Weighted clusters for a compass–Heisenberg-type model on the bond-decorated quartz net, K = −1, J = −0.3

Spins 1/2 with Pauli matrices σ = (X, Y, Z) sit on the infinite quartz net with an extra site on every bond. Its 3D cell has nine sites (A1 to A3, B1 to B6), and B5(−1,−1,0) is B5 shifted by (−1,−1,0) cells. Each cell's twelve bonds are equivalent, with K = −1: x-bonds A1–B2, A1–B5(−1,−1,0), A2–B1, A2–B6, A3–B3(1,0,−1), A3–B4; y-bonds A1–B1, A1–B6(0,−1,0), A2–B3, A2–B4(0,0,1), A3–B2, A3–B5.
H = Σ K σᵞᵢσᵞⱼ + J Σ σᵢ·σⱼ counts each bond once, with J = −0.3. Here γ is the bond's own axis. Bound the ground-state energy per site, e.

Bounds are rounded outwards (lower ones down, upper ones up). Unless stated otherwise, gaps and percentages come from the printed numbers.

Let k be the mean of ⟨σᵞσᵞ⟩ over the bonds and c that of ⟨σ·σ⟩ over the bonds. Then e = −(4/3)k − 0.4 c. A symmetry that permutes the bonds' axes permutes X, Y and Z with them, by a rotation that includes time reversal if the permutation is odd. One bond is diagonal in Bell states, with levels 1.9, 0.7, −1.3, −1.3. Term by term, e ≥ −(4/3) × 1.3 > −1.7334.

Any state bounds e from above. These repeat a unit along the given cell vectors, perhaps with commuting or disjoint gates on top, so that interval arithmetic can evaluate them on the infinite lattice.
optimized unit | repeated by | e ≤
nine unentangled spins | (1,0,0) (0,1,0) (0,0,1) | −1.0666
nine spins with 12 commuting gates exp(−iθSᶻSᶻ), one a bond, in local axes | (1,0,0) (0,1,0) (0,0,1) | −1.1486
one 15-site and one 12-site cluster | (1,3,0) (1,0,0) (0,0,1) | −1.1280
one 15-site and one 12-site cluster joined by six 4-site and one 3-site gate | (1,3,0) (1,0,0) (0,0,1) | −1.1563

For Anderson's cluster bound, spread one cell's total couplings, −12 for k and −3.6 for c, over the matching terms in a cluster, to make an operator W. Averaged over its symmetry copies, ⟨W⟩ = 9e in the ground state, so e ≥ λ/9 for its lowest eigenvalue λ. The weights can be tuned, and other terms added with weights that cancel over equivalent places, since neither changes that average. These are six of 50 clusters tried with tuned weights, each the best trade-off of bound and simplicity in its size range, except II, picked as a weaker contrast:
I, B1 with its two neighbours and two further sites: B1, A1, A2, B3, B5(−1,−1,0)
II, A1 with its four neighbours: A1, B1, B2, B6(0,−1,0), B5(−1,−1,0)
III, A1 with its four neighbours and two further sites: A1, B1, B2, B5(−1,−1,0), B6(0,−1,0), A2(0,−1,0), A3(−1,−1,0)
IV, A1 with its four neighbours and four further sites: A1, B1, B2, B6(0,−1,0), B5(−1,−1,0), A2, A3, A2(0,−1,0), A3(−1,−1,0)
V, A1 with its four neighbours and six further sites: A1, B1, B2, B5(−1,−1,0), B6(0,−1,0), A2(0,−1,0), A2, A3(−1,−1,0), A3, B3(0,−1,−1), B3(0,−1,0)
VI, A1 with its four neighbours and eight further sites: A1, B1, B2, B6(0,−1,0), B5(−1,−1,0), A2, A3, A2(0,−1,0), A3(−1,−1,0), B4, B3(0,−1,0), B4(0,0,1), B3(0,−1,−1)

The table has certified lower bounds on e, with the number of free weights in brackets. The gap is from a row's best bound to the best trial state's energy, relative to that energy's magnitude, 1.1563.
cluster | sites | bonds | equal weights | tuned weights | added pair terms | added four-site terms | gap | seconds
I | 5 | 4 | −1.2830 | −1.2608 (2) | −1.2595 (5) | none free | 8.9% | <0.1
II | 5 | 4 | −1.2767 | none free | none free | none free | 10% | <0.1
III | 7 | 6 | −1.2549 | −1.2245 (4) | −1.2072 (12) | −1.2054 (36) | 4.2% | 0.6
IV | 9 | 8 | −1.2540 | −1.2056 (2) | −1.1963 (5) | not run | 3.5% | 0.2
V | 11 | 10 | −1.2473 | −1.1993 (8) | −1.1855 (42) | not run | 2.5% | 17
VI | 13 | 12 | −1.2463 | −1.1943 (4) | −1.1816 (17) | not run | 2.2% | 24
On VI, tuned weights close 58% of the gap from −1.2463 and added pair terms 14%.

Number the sites of V from 1 to 11. Each row's terms share its weight evenly.
for | terms | equal weight | mean in a ground state of that W | tuned weight
k | 1–2, 1–3 | −2.4 | 0.501 | −3.8
k | 1–4, 1–5 | −2.4 | 0.609 | −4.4
k | 2–7, 3–9 | −2.4 | 0.812 | −1.3
k | 4–8, 5–6 | −2.4 | 0.530 | −2
k | 6–11, 8–10 | −2.4 | 0.818 | −0.5
c | 1–2, 1–3 | −0.72 | 0.909 | −1.1
c | 1–4, 1–5 | −0.72 | 0.895 | −1.4
c | 2–7, 3–9 | −0.72 | 0.967 | −0.4
c | 4–8, 5–6 | −0.72 | 0.951 | −0.5
c | 6–11, 8–10 | −0.72 | 0.969 | −0.2
Equal weights let k be 0.501 on 1–2 but 0.818 on the equivalent 6–11. Tuning gives these two terms the weights −1.9 and −0.25, and both means become 0.616 in a mixture of the tuned W's lowest states. With these rounded weights, interval Cholesky factorization proves W ≥ −10.7933, so e ≥ −1.1993.

That optimum still tells apart operators that the lattice makes equivalent. Added terms equalize the sets (a), (b) and (c) in turn, each the best of up to four tried, using ten of the 34 further free weights.
set | added terms | mean just before its turn | weight
(a) | Z₁Z₂, Z₁Z₃ | −0.166 | 0.6
(a) | Z₁Z₄, Z₁Z₅ | −0.180 | 0.5
(a) | Z₂Z₇, Z₃Z₉ | −0.271 | −0.4
(a) | Z₅Z₆, Z₄Z₈ | −0.272 | −0.3
(a) | Z₆Z₁₁, Z₈Z₁₀ | −0.269 | −0.4
(b) | X₁X₆, Y₁Y₈ | 0.478 | 0.6
(b) | X₁X₈, Y₁Y₆ | 0.433 | −0.4
(b) | X₁X₇, Y₁Y₉ | 0.497 | 0.6
(b) | X₁X₉, Y₁Y₇ | 0.424 | −0.8
(c) | X₂X₃, Y₂Y₃ | 0.497 | 0.5
(c) | X₄X₅, Y₄Y₅ | 0.495 | 0.3
(c) | X₄X₁₀, Y₅Y₁₁ | 0.487 | 0.1
(c) | X₅X₁₁, Y₄Y₁₀ | 0.433 | −0.9
The ten earlier weights are now −2.8, −4.1, −1.7, −2.3, −1.1, −2.1, −2.4, 0.5, −0.3, 0.7. With this rounding, W ≥ −10.7002, so e ≥ −1.1890, a gain of 0.0103. With unrounded weights, the three steps bring 27%, 43% and 30% of the gain. The table's −1.1855 comes from a separate certificate, with all 42 free weights tuned to seven decimals.

The best lower bound is the table's entry for VI with added pair terms, whose certificate isn't printed. So −1.1816 ≤ e ≤ −1.1563, which is 0.0897 to 0.1150 below the unentangled state's −1.0666. Diagonalizing 9 sites with periods (1,0,0) (0,1,0) (0,0,1) gives an uncertified −1.1784.
uncertified mean | optimum of cluster VI | best trial state | difference × coefficient in e
k | 0.6033 | 0.5840 | 0.0257
c | 0.9429 | 0.9441 | −0.0005
The last column adds up to 0.0252, which differs from cluster VI's gap of 0.0253 owing to rounding.

Retuning cluster V, without added terms, at other values of J gives these bounds, beside its uncertified means:
J | e ≥ | k | c
−0.9 | −1.9727 | 0.60 | 0.98
−0.7 | −1.7122 | 0.60 | 0.97
−0.5 | −1.4539 | 0.61 | 0.96
−0.1 | −0.9527 | 0.62 | 0.90
0.1 | −0.7862 | 0.62 | 0.34
0.5 | −0.6667 | 0.31 | −0.39
Used as a trial state at another J, the original ground state has energy e + ((4/3)c)(J + 0.3), which can't be below that row's bound. Since e ≤ −1.1563, J = −0.1 gives c ≥ (−0.9527 + 1.1563)/(4/15) ≥ 0.763.